Ising model on the simple cubic lattice, with J₁, J₂, J₃, J₄, J₆ and h

The infinite simple cubic lattice consists of the integer points (x, y, z), with metric R² = x² + y² + z². Each site has a spin σ = ±1, and H = Σ J σᵢσⱼ − Σ h σᵢ, counting each pair once, with couplings labelled by symmetry class.

class | R² | example | pairs per site
1 | 1 | (0,0,0) to (1,0,0) | 3
2 | 2 | (0,0,0) to (1,1,0) | 6
3 | 3 | (0,0,0) to (1,1,1) | 4
4 | 4 | (0,0,0) to (2,0,0) | 3
6 | 6 | (0,0,0) to (2,1,1) | 12

Bound the ground-state energy per site, E₀, for (J₁, J₂, J₃, J₄, J₆, h) = (5, −2, 3, 3, 1, 25), (5, −1, 1, −1, 1, 49), (4, 2, 2, −1, −1, 44) and (8, 4, 3, −2, 1, 71).

With spatial averages M = ⟨σ⟩ and C = ⟨σᵢσⱼ⟩, the energy per site is E = 3J₁C₁ + 6J₂C₂ + 4J₃C₃ + 3J₄C₄ + 12J₆C₆ − hM. An inequality that holds in every state of a small cluster can be averaged over all the cluster's symmetry images. That makes it a linear constraint on these moments in any configuration, periodic or not. Below, a, b, c, … are the values on a cluster's sites, in order, and brackets give the classes of their pairs. Each step adds a constraint that the last optimum violates, and minimizes E again. The steps were picked from a wider search, with the final certificate known.

For (5, −2, 3, 3, 1, 25), E = −25M + 15C₁ − 12C₂ + 12C₃ + 9C₄ + 12C₆. Term by term, E ≥ −85 at the moments (M, C₁, C₂, C₃, C₄, C₆) = (1, −1, 1, −1, −1, −1).
On the pair a (0,0,0), b (1,0,0) [in class 1], L₁ = ⟨(1−a)(1−b)⟩ = 1 − 2M + C₁ ≥ 0. It was −2 at the last optimum; now linear programming gives E ≥ −60 at (0, −1, 1, −1, −1, −1).
On the right triangle a (0,0,0), b (2,0,0), c (1,1,0) [ac, bc in class 2; ab in 4], ⟨(a+b−c)²⟩ = 3 − 4C₂ + 2C₄ ≥ 1, as the sum is odd, so L₂ = 1 − 2C₂ + C₄ ≥ 0. It was −2; now E ≥ −48 at (0, −1, 0, −1, −1, −1).
On (0,0,0), (1,0,0), (2,0,0) [ab, bc in 1; ac in 4], (a+b+c)² ≥ 1 gives L₃ = 1 + 2C₁ + C₄ ≥ 0. It was −2; now E ≥ −91/2 at (1/2, 0, 0, −1, −1, −1).
On (0,0,0), (2,1,1) [in class 6], L₄ = ⟨(1−a)(1−b)⟩ = 1 − 2M + C₆ ≥ 0. It was −1; now E ≥ −42 at (0, −1, 1, −1, 1, −1).
On the parallelogram a (−1,0,0), b (0,0,0), c (0,1,1), d (1,1,1) [ab, cd in 1; bc in 2; ac, bd in 3; ad in 6], ⟨(a+b+c+d−1)²⟩ = 5 − 8M + 4C₁ + 2C₂ + 4C₃ + 2C₆ ≥ 1, so L₅ = 2 − 4M + 2C₁ + C₂ + 2C₃ + C₆ ≥ 0. It was −2; now E ≥ −30 at (0, −1, 1, 0, 1, −1).
On a (2,0,−1), b (0,−1,0), c (1,0,0), d (0,1,0), e (2,0,1) [ac, bc, cd, ce in 2; ae, bd in 4; ab, ad, be, de in 6], ⟨(a+b−2c+d+e−1)²⟩ = 9 − 4M − 16C₂ + 4C₄ + 8C₆ ≥ 1, so L₆ = 2 − M − 4C₂ + C₄ + 2C₆ ≥ 0. It was −3; now E ≥ −170/7 at (−1/7, 0, 0, −1, −1, −4/7).
On the tetrahedron a (−1,0,0), b (1,0,0), c (0,−1,1), d (0,1,1) [ac, ad, bc, bd in 3; ab, cd in 4], ⟨(a+b+c+d−1)²⟩ = 5 − 8M + 8C₃ + 4C₄ ≥ 1, so L₇ = 1 − 2M + 2C₃ + C₄ ≥ 0. It was −12/7; now E ≥ −109/5 at (1/5, −3/5, 3/5, −2/5, 1/5, 1/5).
The certificate is E + 109/5 = (1/5)L₁ + (3/5)L₂ + 3L₃ + (22/5)L₅ + (19/5)L₆ + (8/5)L₇, in which no term is negative. From above, a search of periodic cells suggests σ = −1 only where x + y − z ≡ 0, 2 mod 5 (5-site cell). Per cell 12 of 15, 6 of 30, 14 of 20, 6 of 15 and 24 of 60 pairs are antiparallel, which matches the optimum, so E₀ = −109/5.
Relative to the ordering energy (a uniformly random configuration’s energy minus this one’s), 109/5, the gap went 290%, 175%, 120%, 109%, 93%, 38%, 11%, 0, and dropping one constraint reopens it to 0.41% (L₁), 0.65% (L₂), 27% (L₃), 51% (L₅), 38% (L₆) or 11% (L₇). As C₄ = 1/5 + (6/5)L₁ − (12/5)L₂ + L₃ − (8/5)L₅ + (4/5)L₆ + (8/5)L₇, any configuration within ε of E₀ has 1/5 − 4ε ≤ C₄ ≤ 1/5 + 6ε.

For (5, −1, 1, −1, 1, 49), E = −49M + 15C₁ − 6C₂ + 4C₃ − 3C₄ + 12C₆. With L₁ to L₇, E ≥ −625/19 at (11/19, 3/19, 13/19, −8/19, 1, 3/19).
On (0,0,0), (2,0,0), (0,1,1) [ac in 2; ab in 4; bc in 6], (b+c−a)² ≥ 1 gives L₈ = 1 − C₂ − C₄ + C₆ ≥ 0. It was −10/19; now E ≥ −31 at (1, 1, 1, 0, 1, 1).
On (0,0,0), (1,1,1) [in class 3], L₉ = ⟨(1−a)(1−b)⟩ = 1 − 2M + C₃ ≥ 0. It was −1; now E ≥ −205/7 at (3/7, −1/7, 3/7, −1/7, 3/7, −1/7).
On the centred triangle a (0,1,−1), b (−1,−1,0), c (0,0,0), d (1,0,1) [ac, bc, cd in 2; ab, ad, bd in 6], ⟨(a+b−c+d−1)²⟩ = 5 − 4M − 6C₂ + 6C₆ ≥ 1, so L₁₀ = 2 − 2M − 3C₂ + 3C₆ ≥ 0. It was −4/7; now E ≥ −315/11 at (5/11, −1/11, 3/11, −1/11, 7/11, −1/11).
On a (0,0,0), b (0,1,0), c (1,1,0), d (−1,0,1), e (0,0,1) [ab, ae, bc, de in 1; ac, ad, be in 2; bd, ce in 3; cd in 6], ⟨(a+b+c+d+e−2)²⟩ = 9 − 20M + 8C₁ + 6C₂ + 4C₃ + 2C₆ ≥ 1, so L₁₁ = 4 − 10M + 4C₁ + 3C₂ + 2C₃ + C₆ ≥ 0. It was −4/11; now E ≥ −57/2 at (1/2, 0, 1/3, 0, 2/3, 0).
The certificate is E + 57/2 = (27/2)L₁ + (9/2)L₄ + 3L₈ + (13/4)L₉ + (11/8)L₁₀ + (3/8)L₁₁. Take σ = −1 only where 2x + 2y + z ≡ 0 mod 4 (4-site cell). Per cell 6 of 12, 8 of 24, 8 of 16, 2 of 12 and 24 of 48 pairs are antiparallel, which matches the optimum, so E₀ = −57/2.
Relative to the ordering energy, 57/2, the gap went 15%, 8.8%, 2.8%, 0.48%, 0, and dropping one constraint reopens it to 47% (L₁), 16% (L₄), 3.5% (L₈), 8.8% (L₉), 2.8% (L₁₀) or 0.48% (L₁₁). For general couplings the multipliers are (h − 8J₂ − 8J₃ − 2J₄ − 24J₆)/2 on L₁, (4J₂ + h − 6J₁ − 8J₃ − 2J₄)/2 on L₄, −3J₄ on L₈, (8J₃ + h − 6J₁ − 8J₂ − 2J₄ − 24J₆)/4 on L₉, (6J₁ − 8J₂ + 8J₃ + 10J₄ + 24J₆ − h)/8 on L₁₀ and (6J₁ + 8J₂ + 8J₃ + 2J₄ + 24J₆ − h)/8 on L₁₁. Varying h alone, the proof holds for 40 ≤ h ≤ 52. Above 52 the structure is beaten by σ = +1 everywhere, with moments (1, 1, 1, 1, 1, 1).

For (4, 2, 2, −1, −1, 44), E = −44M + 12C₁ + 12C₂ + 8C₃ − 3C₄ − 12C₆. With L₁ to L₁₁, E ≥ −43 at (1, 1, −1/3, 1, 1, 1).
On (0,0,0), (1,1,0) [in class 2], L₁₂ = ⟨(1−a)(1−b)⟩ = 1 − 2M + C₂ ≥ 0. It was −4/3; now E ≥ −37 at (1/2, 0, 0, 0, 1, 1).
On the sites of L₈, (a−b+c)² ≥ 1 gives L₁₃ = 1 + C₂ − C₄ − C₆ ≥ 0. It was −1; now E ≥ −34 at (1/2, 0, 0, 0, 0, 1).
On (2,1,0), (1,2,0), (0,0,1) [ab in 2; ac, bc in 6], (a+b−c)² ≥ 1 gives L₁₄ = 1 + C₂ − 2C₆ ≥ 0. It was −1; now E ≥ −263/9 at (5/9, 1/9, 1/9, 1/9, 5/9, 5/9).
On the tetrahedron a (−1,−1,−1), b (1,0,0), c (0,1,0), d (0,0,1) [bc, bd, cd in 2; ab, ac, ad in 6], ⟨(b+c+d−a−1)²⟩ = 5 − 4M + 6C₂ − 6C₆ ≥ 1, so L₁₅ = 2 − 2M + 3C₂ − 3C₆ ≥ 0. It was −4/9; now E ≥ −141/5 at (2/5, −1/5, 1/5, −1/5, 3/5, 3/5).
On a (0,0,0), b (1,0,0), c (0,1,0), d (1,1,0), e (0,0,1), f (1,0,1) [ab, ac, ae, bd, bf, cd, ef in 1; ad, af, bc, be, ce, df in 2; cf, de in 3], ⟨(a+b+c+d+e+f−3)²⟩ = 15 − 36M + 14C₁ + 12C₂ + 4C₃ ≥ 1, so L₁₆ = 7 − 18M + 7C₁ + 6C₂ + 2C₃ ≥ 0. It was −4/5; now E ≥ −28 at (1/2, 0, 1/3, 0, 2/3, 2/3).
The certificate is E + 28 = (41/4)L₁ + (15/2)L₉ + 3L₁₃ + (3/2)L₁₄ + 2L₁₅ + (1/4)L₁₆. Take σ = −1 only at (0,0,0), (0,1,1), with periods (2,0,0), (0,2,0), (1,1,2) (8-site cell). Per cell 12 of 24, 16 of 48, 16 of 32, 4 of 24 and 16 of 96 pairs are antiparallel, which matches the optimum, so E₀ = −28.
Relative to the ordering energy, 28, the gap went 54%, 32%, 21%, 4.4%, 0.71%, 0, and dropping one constraint reopens it to 21% (L₁), 25% (L₉), 3.6% (L₁₃), 1.8% (L₁₄), 2.4% (L₁₅) or 0.71% (L₁₆). The simpler choice of σ = +1 everywhere has moments (1, 1, 1, 1, 1, 1), so the certificate's nonzero term is L₁₆ = 4, and it lies (1/4)·4 = 1 above the lower bound.

For (8, 4, 3, −2, 1, 71), E = −71M + 24C₁ + 24C₂ + 12C₃ − 6C₄ + 12C₆. With L₁ to L₁₆, E ≥ −42 at (0, −1/3, −1, 2/3, 1, −1).
On (1,0,0), (0,1,0), (0,0,1) [all pairs in class 2], (a+b+c)² ≥ 1 gives L₁₇ = 1 + 3C₂ ≥ 0. It was −2; now E ≥ −113/3 at (1/3, 1/9, −1/3, 1/9, 1, −1/3).
On the sites of L₁₅, ⟨(a+b+c+d−1)²⟩ = 5 − 8M + 6C₂ + 6C₆ ≥ 1, so L₁₈ = 2 − 4M + 3C₂ + 3C₆ ≥ 0. It was −4/3; now E ≥ −883/25 at (11/25, 1/5, −1/25, −3/25, 1, −1/25).
On the cube a (0,0,0), b (1,0,0), c (0,1,0), d (1,1,0), e (0,0,1), f (1,0,1), g (0,1,1), k (1,1,1) [ab, ac, ae, bd, bf, cd, cg, dk, ef, eg, fk, gk in 1; ad, af, ag, bc, be, bk, ce, ck, df, dg, ek, fg in 2; ak, bg, cf, de in 3], ⟨(a+b+c+d+e+f+g+k−3)²⟩ = 17 − 48M + 24C₁ + 24C₂ + 8C₃ ≥ 1, so L₁₉ = 2 − 6M + 3C₁ + 3C₂ + C₃ ≥ 0. It was −7/25; now E ≥ −67/2 at (1/2, 1/3, 0, 0, 1, 0).
The certificate is E + 67/2 = (21/4)L₄ + (27/8)L₈ + 4L₉ + (9/8)L₁₈ + 8L₁₉ + (21/8)(1 − C₄). Take σ = −1 only at (0,0,0), with periods (1,0,0), (0,2,0), (0,0,2) (4-site cell). Per cell 4 of 12, 12 of 24, 8 of 16, 0 of 12 and 24 of 48 pairs are antiparallel, which matches the optimum, so E₀ = −67/2.
Relative to the ordering energy, 67/2, the gap went 25%, 12%, 5.4%, 0, and dropping one constraint reopens it to 1.0% (L₄), 3.4% (L₈), 6.0% (L₉), 4.5% (L₁₈) or 5.4% (L₁₉). The simpler choice of σ = −1 only where z ≡ 0 mod 2 (2-site cell) has moments (0, 1/3, −1/3, −1, 1, −1/3), so the certificate's nonzero terms are L₄ = 2/3 and L₁₉ = 1, and it lies (21/4)·(2/3) + 8·1 = 23/2 above the lower bound.

The searches whose results were kept took 2 s.